Free energy of the spin-½ Heisenberg ferromagnet on the edge-decorated triangular lattice at T = 5

The infinite edge-decorated triangular lattice has sites A, B, C and D in each cell (x,y). The bonds are A–B, A–B(−1,0), B–C, B–C(1,−1), B–D, B–D(0,−1) and their translates, where a bare letter means cell 0. Each site has Pauli matrices σ = (X, Y, Z), and H is the sum of −σᵢ·σⱼ over bonds. Bound f = −T ln tr e^(−H/T) per site.

Bounds are rounded outwards (lower ones down, upper ones up). Gaps and their scale Δ come from the printed numbers, and Δ is rounded up.

Cover the lattice with copies of a tile of N sites. The product of their Gibbs states gives Nf ≤ −T ln tr e^(−H_tile/T) + ⟨cut bonds⟩ (Gibbs–Bogoliubov). For a lower bound, put bonds related by H's symmetries in one class, and divide each coupling in the tile by the share of its class that the tiles keep. H is then the mean of that tiling's symmetric images, and as f is concave in H, Nf is at least the scaled tile's free energy.

The tile 1 = A, 2 = B, 3 = C, 4 = D has these levels.
total spin 0: 3 (×2)
total spin 1: −1 (×2), 5
total spin 2: −3
The trace is 5e^(3/5) + 6e^(1/5) + 2e^(−3/5) + 3e^(−1) ≈ 18.64, and the cut bonds average zero, so f ≤ −3.6566. Scaling 1–2, 2–3, 2–4 by 2 makes the trace 5e^(6/5) + 6e^(2/5) + 2e^(−6/5) + 3e^(−2) ≈ 26.56, so f ≥ −4.0993.

These are the bounds from the most compact tiles found, with times that leave out that search.
N | bonds kept | f ≥ | f ≤ | time
4 | 3 of 6 | −4.0993 | −3.6566 | 0.02 s
8 | 7 of 12 | −4.0296 | −3.6867 | 0.05 s
12 | 12 of 18 | −3.9722 | −3.7158 | 2 s

Now order the sites by y, then x, then letter. Give each a shield, a few earlier sites, and let h be its bonds to earlier sites. By strong subadditivity, f is at least the mean over sites of ⟨h⟩ − T[S(site and shield) − S(shield)]. Each term alone is at least −T ln λmax(R), where R is e^(−h/T) traced over the site.
A has the earlier neighbour B(−1,0), and R = 2.107. Its shield then grows by C(1,−1), D(0,−1), D(−1,0), C(2,−1), D(1,−1).
B has the earlier neighbours A, C(1,−1), D(0,−1), and R has eigenvalues 2.107 (×4), 2.554 (×4). Its shield then grows by D(−1,0), C(2,−1), D(1,−1).
C has the earlier neighbour B, and R = 2.107. Its shield then grows by D(−1,0), C(−1,0), D(−2,0), C(2,−1), D(1,−1).
D has the earlier neighbour B, and R = 2.107. Its shield then grows by C, D(−1,0), C(2,−1), D(1,−1), C(3,−1).
So −(5/4) ln(2.107 × 2.554 × 2.107 × 2.107) gives f ≥ −3.97. The Markov entropy decomposition instead minimizes that mean over density matrices that agree wherever their images under H's symmetries overlap, with shields grown to k sites. Its gap to the best tiling's f ≤ −3.7158 is given relative to Δ = 0.384, the most that the best lower bound lets f lie below −T ln 2.
k | unknown averages | f ≥ | gap/Δ | time
1 | 6 | −3.9406 | 59% | 0.2 s
2 | 8 | −3.8593 | 37% | 0.2 s
3 | 21 | −3.8545 | 36% | 0.3 s
4 | 78 | −3.8502 | 35% | 0.7 s
5 | 338 | −3.8490 | 35% | 3 s
6 | 1212 | −3.8489 | 35% | 19 s

These are some uncertified averages in the density matrices that attain those bounds, with a dash where none of them holds the sites.
average | k = 1 | k = 2 | k = 6
⟨XX⟩ on A, B | 0.191 | 0.163 | 0.155
⟨ZZ⟩ on A, C(1,−1) | 0.333 | 0.074 | 0.032
⟨ZZ⟩ on B(−1,0), C(1,−1) | – | 0.214 | 0.007
⟨ZZ⟩ on A, D(0,−1) | 0.333 | 0.065 | 0.032
⟨ZZ⟩ on B, D(−1,0) | – | 0.193 | 0.011

With translations as the only lattice symmetry, k = 4 gives −3.8539. For comparison, the high-temperature series −T ln 2 − (9/4)T⁻¹ + (3/2)T⁻² + (39/8)T⁻³ is no bound. It is set beside the bounds on f here.
T | k = 4 ≥ | tiles ≤ | series
20 | −13.972 | −13.935 | −13.971
10 | −7.141 | −7.069 | −7.137
5 | −3.851 | −3.715 | −3.817
5/2 | −2.380 | −2.138 | −2.081
5/4 | −1.813 | −1.442 | 0.790